Uncertainty principles compared for an inverse-square-plus-linear potential in two dimensions

(a) A particle in two dimensions has H = −∇² + V with V = 2r + 8/r² (ħ²/2m = 1). E₀ is its lowest energy with angular momentum ℓ = 1. Find which inequalities for the kinetic energy T bound E₀, and how well.
(b) As in (a), with V = 2r + 12/r² and ℓ = 2.
(c) As in (a), with V = 2r + 16/r² and ℓ = 3.

Bounds are rounded outwards (lower ones down, upper ones up). Gaps and percentages come from the rounded numbers as printed.

(a) Writing ψ = re^(iθ)f(r) makes f a radial function in 4 dimensions, with ∇²f = f″ + 3f′/r and weight r³.

The radial field r^q has divergence (q + 3)r^(q − 1), so Cauchy–Schwarz gives 4T⟨r^(2q)⟩ ≥ (q + 3)²⟨r^(q − 1)⟩². The power means ⟨r^k⟩^(1/k) grow with k.

Hardy, q = −1. T ≥ ⟨1/r²⟩, so H ≥ U = 2r + 9/r², and
  r²(U − 187/30) = 2r³ − 187r²/30 + 9 = 2r(r − 17/8)² + (34/15)(r − 255/128)² + 33/8192 ≥ 0
gives E₀ ≥ 187/30 > 6.233.

Coulomb, q = 0. With s = 1/⟨1/r⟩, T ≥ 9/(4s²), while ⟨r⟩ ≥ s and ⟨1/r²⟩ ≥ 1/s². So ⟨H⟩ ≥ F = 2s + 41/(4s²), and
  s²(F − 13/2) = 2s³ − 13s²/2 + 41/4 = (s − 13/6)²(2s + 13/6) + 17/216 ≥ 0
gives E₀ ≥ 13/2 = 6.5.

Intermediate, q = 1/2. With s = ⟨r⟩, ⟨1/√r⟩² ≥ 1/s and T ≥ 49/(16s²), while ⟨r⟩ = s and ⟨1/r²⟩ ≥ 1/s². So ⟨H⟩ ≥ F = 2s + 177/(16s²), and
  s²(F − 20/3) = 2s³ − 20s²/3 + 177/16 = (s − 9/4)²(2s + 47/24) + (3/8)(s − 7/4)² ≥ 0
gives E₀ ≥ 20/3 > 6.666.

Heisenberg, q = 1. With s = √⟨r²⟩, T ≥ 4/s². But ⟨r⟩ ≤ s points the wrong way for 2r, so the minimum of 2s + 12/s², about 6.868, is not shown to be a bound.

Upper bound. The mean energy of any trial state is at least E₀. The state f = r² e^(−a²r²/2) has ⟨rⁿ⁺²⟩/⟨rⁿ⟩ = (n + 8)/(2a²) and ⟨r⟩ = 35√π/(32a), and kinetic energy 4a²/3. So ⟨H⟩ = 4a²/3 + 35√π/(16a) + 8a²/3, which has a minimum near a = 0.785, and a = 4/5 gives E₀ ≤ 64/75 + 175√π/64 + 128/75 = 64/25 + 175√π/64 < 7.407.

So 6.666 ≤ E₀ ≤ 7.407, a gap of 53% of the height above the bottom of the well (1.39). Numerically (uncertified) E₀ ≈ 7.3944. On the same scale the lower bounds 6.233, 6.500 and 6.666 miss it by 84%, 64% and 52%, and the upper by 0.91%.

(b) Writing ψ = r²e^(2iθ)f(r) makes f a radial function in 6 dimensions, with ∇²f = f″ + 5f′/r and weight r⁵.

The radial field r^q has divergence (q + 5)r^(q − 1), so Cauchy–Schwarz gives 4T⟨r^(2q)⟩ ≥ (q + 5)²⟨r^(q − 1)⟩².

Hardy, q = −1. T ≥ 4⟨1/r²⟩, so H ≥ U = 2r + 16/r², and
  r²(U − 151/20) = 2r³ − 151r²/20 + 16 = (r − 5/2)²(2r + 11/5) + (1/4)(r − 3)² ≥ 0
gives E₀ ≥ 151/20 = 7.55.

Coulomb, q = 0. With s = 1/⟨1/r⟩, T ≥ 25/(4s²), while ⟨r⟩ ≥ s and ⟨1/r²⟩ ≥ 1/s². So ⟨H⟩ ≥ F = 2s + 73/(4s²), and
  s²(F − 63/8) = 2s³ − 63s²/8 + 73/4 = (s − 21/8)²(2s + 21/8) + 83/512 ≥ 0
gives E₀ ≥ 63/8 = 7.875.

Intermediate, q = 1/2. With s = ⟨r⟩, ⟨1/√r⟩² ≥ 1/s and T ≥ 121/(16s²), while ⟨r⟩ = s and ⟨1/r²⟩ ≥ 1/s². So ⟨H⟩ ≥ F = 2s + 313/(16s²), and
  s²(F − 97/12) = 2s³ − 97s²/12 + 313/16 = (s − 27/10)²(2s + 83/120) + (81/40)(s − 241/90)² ≥ 0
gives E₀ ≥ 97/12 > 8.083.

Heisenberg, q = 1. With s = √⟨r²⟩, T ≥ 9/s². But ⟨r⟩ ≤ s points the wrong way for 2r, so the minimum of 2s + 21/s², about 8.277, is not shown to be a bound.

Upper bound. The state f = r² e^(−a²r²/2) has ⟨rⁿ⁺²⟩/⟨rⁿ⟩ = (n + 10)/(2a²) and ⟨r⟩ = 315√π/(256a), and kinetic energy 2a². So ⟨H⟩ = 2a² + 315√π/(128a) + 3a², which has a minimum near a = 0.758, and a = 3/4 gives E₀ ≤ 9/8 + 105√π/32 + 27/16 = 45/16 + 105√π/32 < 8.629.

So 8.083 ≤ E₀ ≤ 8.629, a gap of 31% of the height above the bottom of the well (1.75). Numerically (uncertified) E₀ ≈ 8.6180. On the same scale the lower bounds 7.550, 7.875 and 8.083 miss it by 61%, 42% and 31%, and the upper by 0.63%.

(c) Writing ψ = r³e^(3iθ)f(r) makes f a radial function in 8 dimensions, with ∇²f = f″ + 7f′/r and weight r⁷.

The radial field r^q has divergence (q + 7)r^(q − 1), so Cauchy–Schwarz gives 4T⟨r^(2q)⟩ ≥ (q + 7)²⟨r^(q − 1)⟩².

Hardy, q = −1. T ≥ 9⟨1/r²⟩, so H ≥ U = 2r + 25/r², and
  r²(U − 35/4) = 2r³ − 35r²/4 + 25 = (r − 3)²(2r + 1) + (9/4)(r − 8/3)² ≥ 0
gives E₀ ≥ 35/4 = 8.75.

Coulomb, q = 0. With s = 1/⟨1/r⟩, T ≥ 49/(4s²), while ⟨r⟩ ≥ s and ⟨1/r²⟩ ≥ 1/s². So ⟨H⟩ ≥ F = 2s + 113/(4s²), and
  s²(F − 73/8) = 2s³ − 73s²/8 + 113/4 = (s − 3)²(2s + 7/4) + (9/8)(s − 10/3)² ≥ 0
gives E₀ ≥ 73/8 = 9.125.

Intermediate, q = 1/2. With s = ⟨r⟩, ⟨1/√r⟩² ≥ 1/s and T ≥ 225/(16s²), while ⟨r⟩ = s and ⟨1/r²⟩ ≥ 1/s². So ⟨H⟩ ≥ F = 2s + 481/(16s²), and
  s²(F − 373/40) = 2s³ − 373s²/40 + 481/16 = (s − 25/8)²(2s + 87/40) + (s − 95/32)² + 9/1024 ≥ 0
gives E₀ ≥ 373/40 = 9.325.

Heisenberg, q = 1. With s = √⟨r²⟩, T ≥ 16/s². But ⟨r⟩ ≤ s points the wrong way for 2r, so the minimum of 2s + 32/s², about 9.524, is not shown to be a bound.

Upper bound. The state f = r² e^(−a²r²/2) has ⟨rⁿ⁺²⟩/⟨rⁿ⟩ = (n + 12)/(2a²) and ⟨r⟩ = 693√π/(512a), and kinetic energy 14a²/5. So ⟨H⟩ = 14a²/5 + 693√π/(256a) + 16a²/5, which has a minimum near a = 0.737, and a = 3/4 gives E₀ ≤ 63/40 + 231√π/64 + 9/5 = 27/8 + 231√π/64 < 9.773.

So 9.325 ≤ E₀ ≤ 9.773, a gap of 20% of the height above the bottom of the well (2.20). Numerically (uncertified) E₀ ≈ 9.7604. On the same scale the lower bounds 8.750, 9.125 and 9.325 miss it by 46%, 29% and 20%, and the upper by 0.57%.